Bounds on ground-state correlations in the infinite-U Hubbard model on a chain with hexagons and four sites per cell at n = 7/8

Spin-½ electrons move on an infinite one-dimensional lattice with sites A, B, C and D in each cell, and the operators c are projected so that no site is doubly occupied. Each cell's bonds, with the far end's cell offset in brackets, are of four types:
  α: A–B
  β: B–D, C–A(1)
  γ: C–D
  δ: D–C(1)
Coordination numbers are 2 for A and B, and 3 for C and D.

  H = −Σ_bonds t T_ij,

with T_ij = Σ_σ (c†_iσ c_jσ + h.c.) and n_i = n_i↑ + n_i↓. Here t = 1. There are n = 7/8 electrons per site, or 7/2 per cell, and e is the ground-state energy per site. What can be proved about ⟨S(D0)·S(C1)⟩ and ⟨n(C0)⟩, with S_i the spin at i, and about other local means, in any ground state averaged over the translations and point symmetries of H? Sites are named by position, so B1 is site B of cell 1.

Bounds and proved ranges are rounded outwards (lower ends down, upper ends up), and a tiny safety margin can shift even round values. Percentages and ratios come from the printed numbers.

Averaging also over spin rotations changes none of the means bounded here. The state's expectation values (moments) have the given density, and obey four more kinds of constraint. Minimizing and maximizing a mean over all symmetric moments that do so is a semidefinite program, whose dual certifies the range.

Positivity: ⟨O†O⟩ ≥ 0 for every O on one bond, and for all linear combinations of the following. Operators are taken from windows: those of radius 0 to 3, counted in bonds, around the sites B0 C0 D0 hold 3, 7, 12 and 16 sites. The largest supplies c_i. That of radius 1 supplies S_i; n_i; c†_i c_j; c_i c_j; ñ_i c_j; S_i c_j; S_i S_j; S_i c_l. Here a pair i, j is a bond; l is two bonds from i; ñ_i = n_i − 2/3. Adjoints and all spin components are included. These involve 782 moments and give e ≥ −0.3273.

Energy: a ground state lies below every trial state. Uncorrelated sites, filled at random, have energy 0. A Fermi sea with one fixed spin direction on each site (a net spin of 0.44 per site) gives e ≤ −0.2966. Matrix-product states of bond dimension 16, 40 and 100 give e ≤ −0.2965, −0.2981 and −0.2990. So the moments' energy is held below −0.2990.

Stationarity: ⟨[H, O]⟩ = 0 for every number-conserving O. A search among O of low degree gave twelve independent equations with no new moments. An example follows. We write S_ij = ½ c†_i σ c_j + h.c. (σ being the Pauli matrices).
O = Σ_σ c†_iσ c_jσ − h.c., with i = D0, j = B0, gives after merging equivalent terms
  −2⟨n(A0)⟩ + 2⟨n(C0)⟩ + ⟨T(A0,D0)⟩ − ⟨T(B0,C0)⟩ − ⟨T(B0,C1)⟩ − 0.5⟨n(B0) T(A0,D0)⟩ + 2⟨S(B0)·S(A0,D0)⟩ + 0.5⟨n(D0) T(B0,C0)⟩ − 2⟨S(D0)·S(B0,C0)⟩ + 0.5⟨n(D0) T(B0,C1)⟩ − 2⟨S(D0)·S(B0,C1)⟩ = 0.
From the best trial state's unrounded means these terms are about −1.85, 1.65, −0.02, 0.04, 0.03, 0.01, −0.15, −0.02, 0.17, −0.02 and 0.16, which cancel to two decimals. Without stationarity, the moments found at the lowest and highest ⟨S(D0)·S(C1)⟩ make it 0.23 and 0.32.

Stability: the state is a ground state of H − μN for some chemical potential μ, so ⟨O†[H − μN, O]⟩ ≥ 0. This is imposed for linear combinations of one-site operators from the window of radius 1. Since μ is unknown, they have to conserve N. For Hermitian O it is the sum rule ⟨[O, [H, O]]⟩ ≥ 0:
  O = n(D0) gives ⟨T(B0,D0)⟩ + ⟨T(C0,D0)⟩ + ⟨T(D0,C1)⟩ ≥ 0.

The table has the proved ranges as constraints are added, and then as some are weakened again.
constraints | ⟨S(D0)·S(C1)⟩ | ⟨n(C0)⟩ | seconds
single bonds and energy | −0.597 to 0.199 | 0.762 to 0.898 | <0.1
positivity and energy | −0.546 to 0.198 | 0.762 to 0.898 | 2
+ stationarity | −0.510 to 0.181 | 0.781 to 0.855 | 2
+ stability | −0.510 to 0.181 | 0.781 to 0.855 | 2
no energy ceiling | −0.724 to 0.243 | 0.767 to 0.982 | 2
no energy ceiling and no stability | −0.724 to 0.243 | 0.767 to 0.982 | 2
For ⟨S(D0)·S(C1)⟩, stationarity narrows the range by 7.1%. With no ceiling it is 1.4 times as wide. For ⟨n(C0)⟩, stationarity narrows the range by 46%. With no ceiling it is 2.9 times as wide.

With all constraints, the proved ranges are these, beside uncertified values.
mean | bonds apart | proved range | best trial state | mean field
⟨n(C0)⟩ | 0 | 0.781 to 0.855 | 0.823 | 0.819
⟨n(A0)⟩ | 0 | 0.895 to 0.969 | 0.927 | 0.931
⟨T(A0,B0)⟩ | 1 | −0.011 to 0.208 | 0.128 | 0.116
⟨T(B0,D0)⟩ | 1 | 0.159 to 0.241 | 0.214 | 0.212
⟨T(C0,D0)⟩ | 1 | 0.218 to 0.437 | 0.323 | 0.342
⟨T(B0,C1)⟩ | 2 | −0.253 to 0.250 | −0.033 | −0.142
⟨S(D0)·S(C1)⟩ | 1 | −0.510 to 0.181 | −0.104 | 0.162
⟨S(C0)·S(D0)⟩ | 1 | −0.501 to 0.181 | −0.163 | 0.160
⟨S(B0)·S(D0)⟩ | 1 | −0.538 to 0.193 | −0.097 | 0.188
⟨S(A0)·S(B0)⟩ | 1 | −0.702 to 0.235 | −0.209 | 0.216
⟨n(C0) n(D0)⟩ | 1 | 0.563 to 0.728 | 0.652 | 0.642
⟨n(B0) n(D0)⟩ | 1 | 0.749 to 0.772 | 0.752 | 0.751
⟨n(D0) n(C1)⟩ | 1 | 0.563 to 0.729 | 0.653 | 0.648
⟨n(A0) n(B0)⟩ | 1 | 0.790 to 0.939 | 0.856 | 0.863
⟨n(C0) n(C1)⟩ | 2 | 0.562 to 0.746 | 0.664 | 0.658

The sign of the spin correlation is left open for ⟨S(D0)·S(C1)⟩, ⟨S(C0)·S(D0)⟩, ⟨S(B0)·S(D0)⟩ and ⟨S(A0)·S(B0)⟩. The ranges prove, for instance, ⟨n(A0)⟩ > ⟨n(C0)⟩, ⟨n(B0) n(D0)⟩ > ⟨n(C0) n(D0)⟩, ⟨n(B0) n(D0)⟩ > ⟨n(D0) n(C1)⟩ and ⟨n(A0) n(B0)⟩ > ⟨n(C0) n(D0)⟩. They exclude none of the mean-field values. The energy itself is known to 9.5% of the 0.2990 gained over the uncorrelated sites: −0.3273 ≤ e ≤ −0.2990.